How much charge puts LiH³⁺'s 4fφ level at −25/72?

An electron in ℝ³ has H = −½Δ − λ(3/r_A + 1/r_B) in atomic units, with A and B fixed 1.2 apart. 4fφ is the lowest level with axial angular momentum 3. We enclose the coupling λ at which its energy is −25/72.

Bounds are rounded outwards (lower ones down, upper ones up), and the denominator ⟨P·WP⟩ is rounded down. Gaps come from the printed bounds.

Put ξ = (r_A+r_B)/1.2, η = (r_B−r_A)/1.2 and ψ = (x+iy)³e^(−0.5ξ)P(ξ,η), with AB along z. Times 2r_Ar_B, the equation becomes LP = λWP, with W = 4.8ξ + 2.4η ≥ 2.4 and
LP = −(ξ²−1)(P_ξξ − P_ξ) − 8ξ(P_ξ − 0.5P) − (1−η²)(P_ηη − 0.25P) + 8ηP_η.
L is symmetric for the weight [(ξ²−1)(1−η²)]³e^(−ξ), under which ξ and η are independent, with ⟨ξ⟩ = 266/37, ⟨ξ²⟩ = 2165/37, ⟨ξ³⟩ = 19714/37, ⟨ξ⁴⟩ = 198773/37, ⟨η²⟩ = 1/9, ⟨η⁴⟩ = 1/33, ⟨η⁶⟩ = 5/429 and ⟨η⁸⟩ = 7/1287.

λ is the lowest eigenvalue of this problem, and Temple's bound needs a floor ρ under the second. The values of 1/λ are the eigenvalues of the attraction relative to −½Δ + 25/72. For one charge Z they are (6/5)Z times 1/4 (once), 1/5, 1/6, …, from hydrogen's levels at m = 3. By Weyl's inequality, the sum's second is at most A's second plus B's first. So 1/λ₂ ≤ (18/5)(1/5) + (6/5)(1/4), and ρ = 50/51 will do. Adding the two top ones already gives λ ≥ 5/6.

L acts as
L(1) = 0.25 + 4ξ − 0.25η²,
L(η) = 8.25η + 4ξη − 0.25η³,
L(η²) = −2 + 18.25η² + 4ξη² − 0.25η⁴,
L(ξ) = −1 − 7.75ξ + 5ξ² − 0.25ξη²,
so P = 200 + ξ + 50η + 8η² has LP = 33 + 792.25ξ + 412.5η + 5ξ² + 200ξη + 96η² + 31.75ξη² − 12.5η³ − 2η⁴ and WP = 960ξ + 480η + 4.8ξ² + 242.4ξη + 120η² + 38.4ξη² + 19.2η³.
Then ⟨P·LP⟩/⟨P·WP⟩ ≈ 1.2766667×10⁶/1523232.3, the mean, is between 0.83813 and 0.838131, so λ ≤ 0.838131. The residual f = LP − 0.84WP is
33 − 14.15ξ + 9.3η + 0.968ξ² − 3.616ξη − 4.8η² − 0.506ξη² − 28.628η³ − 2η⁴.
Averaged over η, f² is about 1053.8 − 921.83ξ + 266.01ξ² − 27.503ξ³ + 0.93702ξ⁴, and its exact coefficients give ⟨f²⟩ ≤ 372. The variance is at most ⟨f²/W⟩/⟨P·WP⟩, and W ≥ 2.4 puts that under 372/(2.4×1523232.3) ≤ 0.000102. Temple's bound, mean − variance/(ρ − mean), is λ ≥ 0.83813 − 0.000102/(50/51 − 0.838131) ≥ 0.83741.

Goerisch's device recovers what W ≥ 2.4 wastes: for any polynomial w, ⟨f²/W⟩ ≤ 2⟨fw⟩ − ⟨Ww²⟩ + ⟨(f−Ww)²⟩/2.4. From 155 at w = 0, the best w of degrees (0,1) in ξ and η gives 80.4 (λ ≥ 0.837758), (1,2) gives 20.5 (λ ≥ 0.838035), (1,4) gives 19.5 (λ ≥ 0.838040), (2,6) gives 12.6 (λ ≥ 0.838071) and (4,8) gives 10.3 (λ ≥ 0.838082).

At w = 0, dropping any term but the 200 from 200 + ξ + 50η + 8η² leaves [0.800, 0.840] without 50η, [0.8366, 0.8382] without 8η² and [0.83716, 0.83814] without ξ.

Lehmann's method maximizes Temple's bound over all P of given degrees in ξ and η, still with ρ = 50/51. The small w has the same degrees as P, and the large w, which the gap refers to, one more in ξ and two more in η. Each row raises whichever degree turns out to help more.
degrees | λ ≥ (small w) | λ ≥ (large w) | λ ≤ | gap/λ | time
(0,0) | 0.8005 | 0.8356 | 0.8398 | 0.50% | 2 ms
(0,1) | 0.83709 | 0.83798 | 0.83815 | 0.020% | 3 ms
(0,2) | 0.837856 | 0.838058 | 0.838132 | 0.0088% | 5 ms
(1,2) | 0.838063 | 0.838101 | 0.838119 | 0.0021% | 10 ms
(2,2) | 0.8380994 | 0.8381121 | 0.8381178 | 0.00068% | 20 ms
(3,2) | 0.8381080 | 0.8381152 | 0.8381176 | 0.00029% | 40 ms
(4,2) | 0.8381106 | 0.8381163 | 0.8381175 | 0.00014% | 70 ms
(4,3) | 0.83811596 | 0.83811672 | 0.83811740 | 8.1×10⁻⁵% | 0.1 s
(5,3) | 0.83811681 | 0.83811710 | 0.83811739 | 3.5×10⁻⁵% | 0.3 s

By scaling, charges 3 and 1 at the distance 1.2λ have the energy (−25/72)/λ². By the virial theorem, distance times energy falls as they part, so LiH³⁺ at 1.2 has 4fφ below (−25/72)/0.838118 ≤ −0.4142.